Effective mass along ∇x from the ground state's density, in an oblique lattice with plane group p2

In the infinite continuum, H = −∇² + (∇²√ρ)/√ρ has ground state √ρ, where

ρ = 1 − 0.25 C₁ − 0.35 C₂
C₁ = cos y
C₂ = cos(x + y)

The coordinates are the phases of the reciprocal basis vectors, in which ∇² = ∂x² + 0.5∂x∂y + 1.25∂y². For small k along ∇x the lowest band is φ|k|². Bound φ = m/m*, which is also a mean-field condensate's superfluid fraction at this density.

Bounds are rounded outwards (lower ones down, upper ones up). Percentages come from the printed numbers.

For periodic u, the state √ρ exp(iκ(x + u)) has energy κ²J, where J = ⟨ρ|∇(x + u)|²⟩ is a mean over the cell. The best u is exact to order κ², so φ = min J. Term by term, 0.4 ≤ ρ ≤ 1.6, so φ ≥ 0.4. By Cauchy–Schwarz, any conserved current also gives a lower bound. A uniform one gives φ ≥ 1/⟨1/ρ⟩ ≥ 0.89. At fixed x, ρ averages to 1, so no u(x) improves on φ ≤ 1.

Any u has a residual r = ∇·ρ∇(x + u), and correcting it would lower J by exactly ⟨r (−∇·ρ∇)⁻¹ r⟩. Replacing ρ there by its extremes puts the minimum between J − R/0.4 and J − R/1.6, where R = ⟨r (−∇²)⁻¹ r⟩. These six waves are needed, with −∇²f = tf:

wave | t | mean square
f₁ = sin y | 1.25 | 1/2
f₂ = sin(x + y) | 2.75 | 1/2
f₃ = sin x | 1 | 1/2
f₄ = sin 2y | 5 | 1/2
f₅ = sin(x + 2y) | 7 | 1/2
f₆ = sin(2x + 2y) | 11 | 1/2

∇x·∇C₁ = −0.25 f₁ and ∇x·∇C₂ = −1.25 f₂. So u = 0 has r = 0.0625 f₁ + 0.4375 f₂ and R = 0.0625²×(1/2)/1.25 + 0.4375²×(1/2)/2.75 ≈ 0.03636, giving 0.909 ≤ φ ≤ 0.978. Next vary u in f₁ and f₂.

−∇·(C₁∇f₁) = (5/4) f₄
−∇·(C₂∇f₁) = (1/8) f₃ + (11/8) f₅
−∇·(C₁∇f₂) = (5/8) f₃ + (17/8) f₅
−∇·(C₂∇f₂) = (11/4) f₆

With coefficients c₁ and c₂, J = 1 − 0.0625 c₁ − 0.4375 c₂ + 0.625 c₁² + 1.375 c₂². Near its minimum, u = 0.05 f₁ + 0.16 f₂ has J ≈ 0.96364 and
r = −0.0025 f₂ + 0.0271875 f₃ + 0.015625 f₄ + 0.1090625 f₅ + 0.154 f₆.
Then R ≈ 0.00232 (its largest parts being 46% from f₆, 37% from f₅ and 16% from f₃), so 0.9578 ≤ φ ≤ 0.9622. The best u has the symmetry of ∇x·∇ρ, and all such waves up to a cutoff give:

symmetrized waves in u | J ≤ | φ ≥ | φ ≤ | width/(1 − φ) | time
4 with t ≤ 2.75 | 0.9633 | 0.9583 | 0.9621 | 9.7% | 0.9 ms
9 with t ≤ 6.25 | 0.9633 | 0.9582 | 0.9620 | 9.7% | 0.6 ms
20 with t ≤ 13.75 | 0.96109 | 0.96072 | 0.96100 | 0.72% | 5 ms
44 with t ≤ 30.25 | 0.960922 | 0.960896 | 0.960916 | 0.051% | 1 ms
98 with t ≤ 68 | 0.96090920 | 0.96090877 | 0.96090910 | 0.00084% | 2 ms

So 1.04068116 ≤ m*/m ≤ 1.04068153. Second order in ρ − 1 gives 1 − 0.03636, which is provably too high, by about 7.0% of 1 − φ. Along ∇y, φ lies in [0.9224, 0.9225], so that direction is heavier.

Changing the modulation gives:

ρ | second order | certified φ
1 − 0.125 C₁ − 0.175 C₂ | 0.9909 | [0.9907, 0.9908]
1 − 0.35 C₂ | 0.9652 | [0.9640, 0.9641]
1 − 0.25 C₁ | 0.9984 | [0.9984, 0.9985]